Temple and Lehmann bounds for a string-breaking potential for strangeonium in the p wave

In the continuum in three dimensions, H = −2∇² + V(r), in GeV and GeV⁻¹, for two quarks of mass 0.5, with V(r) = −0.5/r + 2(1 − e^(−0.1r)). Bound the lowest level E with ℓ = 1, using N-term polynomials in r times r² e^(−0.4r) or in r² times r² e^(−0.035r²) as reduced radial functions. Errors are relative to the binding energy below V(∞) = 2.

Bounds are rounded outwards (lower ones down, upper ones up), and Temple's parameter ρ is rounded down. Errors and the gap come from the printed numbers.

Temple's bound, E ≥ ⟨H⟩ − σ²/(ρ − ⟨H⟩) with σ² = ⟨H²⟩ − ⟨H⟩², follows from (H − E)(H − ρ) ≥ 0. It needs a ρ above ⟨H⟩ and no higher than the rest of this sector's spectrum. Interval arithmetic shows V + 4/r² ≥ 1.6933 + 0.028798/sinh²(0.11r) − 1.283568 sech²(0.11r). That Pöschl–Teller potential, a constant plus 2[α²s(s − 1)/sinh²(αr) − α²b(b + 1) sech²(αr)] with α = 0.11, s = 1.7 and b = 6.8, adds 2[−α²(b − s − 2n)²] to that constant for n nodes. It therefore has its second level at 1.6933 + 2[−(0.11·3.1)²] ≈ 1.4607, so take ρ = 1.46. For reference, node counting gives 1.09083432 < E < 1.09083433. The tables give the N-term Ritz upper bound, that state's variance and Temple bound, and Lehmann's lower bound. Brackets give errors from the middle of the node count's interval.

For u = r² e^(−0.4r), Hu/u = 2.7/r + 1.68 − 2e^(−0.1r). ⟨1/r⟩ = 1/5 = 0.2 and ⟨e^(−0.1r)⟩ = 32768/59049 ≈ 0.554929, so ⟨H⟩ ≈ 1.110142. The square is 7.29/r² + 9.072/r + 2.8224 − 10.8e^(−0.1r)/r − 6.72e^(−0.1r) + 4e^(−0.2r), so ⟨H²⟩ ≈ 0.388800 + 1.814400 + 2.822400 − 1.348477 − 3.729123 + 1.310720 ≈ 1.258720 and σ² ≈ 0.026305. Temple subtracts 0.026305/0.34986 ≈ 0.07519.
With u normalized and ru added, the matrices of 1, H and H² are S ≈ [[1, 6.25], [6.25, 46.875]], H ≈ [[1.11014, 7.03412], [7.03412, 56.5192]] and G ≈ [[1.25872, 7.94699], [7.94699, 69.8005]]. From the unrounded entries, Ritz's equation is λ² − 2.64071λ + 1.69797 ≈ 0. Lehmann's bound, the best Temple bound in the span, is the root below ρ of det(G − ρH − λ(H − ρS)), here λ² − 4.69560λ + 3.91352 ≈ 0.
N | Ritz | its σ² | its Temple bound | Lehmann
1 | 1.11015 (2.1%) | 0.02630 | 1.034 (6.3%) | 1.034 (6.3%)
2 | 1.108 (1.9%) | 0.0360 | 1.005 (9.4%) | 1.0834 (0.82%)
3 | 1.09594 (0.56%) | 0.00764 | 1.074 (1.9%) | 1.0894 (0.16%)
4 | 1.09123 (0.044%) | 0.000596 | 1.0896 (0.14%) | 1.09012 (0.079%)
6 | 1.09094 (0.012%) | 0.000563 | 1.0894 (0.16%) | 1.09046 (0.041%)
8 | 1.0908366 (0.00025%) | 3.86×10⁻⁶ | 1.0908261 (0.00090%) | 1.0908263 (0.00088%)
At N = 8 (0.1 s), the Ritz state's innermost 1% of probability carries 18% of σ², and its outermost 1% carries 45%. The node count's ρ = 1.475 would take Lehmann's bound to 1.0908273 (0.00077%).

For u = r² e^(−0.035r²), Hu/u = −0.5/r + 2.7 − 0.0098r² − 2e^(−0.1r). ⟨1/r⟩ = 2√7/(15√π) ≈ 0.19902738, ⟨r²⟩ = 250/7 ≈ 35.714286 and ⟨e^(−0.1r)⟩ ≈ 0.57572564, so ⟨H⟩ ≈ 1.09903503. The square is 0.25/r² − 2.7/r + 7.29 + 0.0098r − 0.05292r² + 0.00009604r⁴ + 2e^(−0.1r)/r − 10.8e^(−0.1r) + 0.0392r²e^(−0.1r) + 4e^(−0.2r), so ⟨H²⟩ ≈ 0.01166667 − 0.53737392 + 7.29000000 + 0.05572767 − 1.89000000 + 0.17150000 + 0.24478281 − 6.21783690 + 0.71961728 + 1.36842069 ≈ 1.2165043 and σ² ≈ 0.0086263. Temple subtracts 0.0086263/0.36096 ≈ 0.02390.
Adding r²u gives S ≈ [[1, 35.7143], [35.7143, 1785.71]], H ≈ [[1.09904, 39.3702], [39.3702, 2194.72]] and G ≈ [[1.2165, 43.78], [43.78, 2794.34]]. From the unrounded entries, Ritz's equation is λ² − 2.636446λ + 1.689641 ≈ 0. Lehmann's is λ² − 2.939624λ + 2.004651 ≈ 0.
N | Ritz | its σ² | its Temple bound | Lehmann
1 | 1.0991 (0.91%) | 0.00863 | 1.075 (1.7%) | 1.075 (1.7%)
2 | 1.0990 (0.90%) | 0.00858 | 1.075 (1.7%) | 1.075 (1.7%)
3 | 1.0920 (0.13%) | 0.00262 | 1.0848 (0.66%) | 1.0862 (0.51%)
4 | 1.09172 (0.097%) | 0.00215 | 1.0858 (0.55%) | 1.0864 (0.49%)
6 | 1.09106 (0.025%) | 0.000892 | 1.0886 (0.25%) | 1.0888 (0.22%)
8 | 1.090919 (0.0093%) | 0.000488 | 1.0895 (0.15%) | 1.0897 (0.12%)
At N = 8 (2.3 s), the Ritz state's innermost 1% of probability carries 64% of σ², and its outermost 1% carries 5%.

With ρ = 1.46, the tables give at best 1.0908263 ≤ E ≤ 1.0908366, a gap of 0.0011%.